Lowest level of a pentomino with free and attractive walls

· A B
C D ·
E · ·

In the union of these 5 unit squares, a particle has the energy ∫|∇ψ|² + ∮αψ², so that ∂ψ/∂n + αψ = 0 on the boundary. Here α = −0.5 along the bottom of D; and α = 0 (free, or Neumann) on every other wall. Bound the lowest eigenvalue λ, in the continuum. Where is the coarse lower bound's slack?

Bounds are rounded outwards (lower ones down, upper ones up). Gaps come from the printed bounds.

A constant ψ gives λ ≤ (−0.5×1)/5 = −1/10. Along a straight run of squares, the energy per unit probability is at least the lowest level of an interval with the same length and end coefficients.

direction | runs | length | α at the ends | level ≥
along x | AB, CD | 2 | 0, 0 | 0
along x | E | 1 | 0, 0 | 0
along y | AD | 2 | −0.5, 0 | −0.360
along y | B | 1 | 0, 0 | 0
along y | CE | 2 | 0, 0 | 0

No square's two runs are cheaper than A's, so slicing gives λ ≥ −0.36.

From above, try a piecewise bilinear ψ with these corner values:

 · 12 11 11
13 13 12 11
13 15 19  ·
13 13  ·  ·

Summed over A to E, ∫|∇ψ|² = (12 + 4 + 16 + 160 + 16)/6 = 104/3 and ∫ψ² = (5190 + 4558 + 6568 + 7906 + 6568)/36 = 15395/18. The integral of ψ² is 871/3 where α = −0.5. So λ ≤ −1989/15395 ≤ −0.1291.

Hersch's method gives each shared edge its own number p, and adds p∫ψ² over that edge to the energy on one side and −p∫ψ² on the other, which changes nothing in total. Each square then separates into intervals with these Robin coefficients at their ends (α at walls), and λ is at least the lowest square's level. The table gives each interval's two coefficients and its ground state, with rounded constants and coordinates measured within the square, and adds up the exact levels, each rounded down.

square | x ends: ground state | y ends: ground state | level ≥
A | (0, 0.145): cos(0.372x) | (−0.266, 0): cosh(0.540(1−y)) | 0.138 − 0.292 = −0.154
B | (−0.145, 0): cosh(0.390(1−x)) | (0, 0): 1 | −0.153
C | (0, −0.266): cosh(0.540x) | (0.145, 0): cos(0.372(1−y)) | −0.292 + 0.138 = −0.154
D | (0.266, 0): cos(0.494(1−x)) | (−0.5, 0.266): cosh(0.630(1−y) + 0.45) | 0.244 − 0.398 = −0.154
E | (0, 0): 1 | (0, −0.145): cosh(0.390y) | −0.153

Hence λ ≥ −0.154, set by A, C and D. Subdividing tightens this. Each row below uses the optimal p on its grid for the lower bound, and Rayleigh–Ritz with piecewise biquadratic functions for the upper one. Graded parts grow as 1:3:5:… from both ends.

parts per side | numbers p | functions | lower | upper | gap/(−upper) | time
1 | 4 | 33 | −0.153 | −0.139 | 10% | 6 ms
2 equal | 28 | 105 | −0.1460 | −0.1408 | 3.7% | 10 ms
4 graded | 136 | 369 | −0.1431 | −0.1415 | 1.1% | 20 ms
8 graded | 592 | 1377 | −0.14209 | −0.14170 | 0.28% | 50 ms
16 graded | 2464 | 5313 | −0.141826 | −0.141727 | 0.070% | 0.2 s

With undivided squares, the best p makes all 5 levels equal, and their Lagrange multipliers act as probabilities. On the best trial state the 5 inequalities have a total slack of −0.141727 − (−0.153) ≈ 0.011. The shares, uncertified, are:

square | multiplier | trial probability | slack
D | 30.2% | 28.0% | 49.1%
C | 21.2% | 20.6% | 30.7%
E | 17.4% | 18.7% | 11.9%
A | 17.1% | 17.6% | 4.4%
B | 14.1% | 15.1% | 3.9%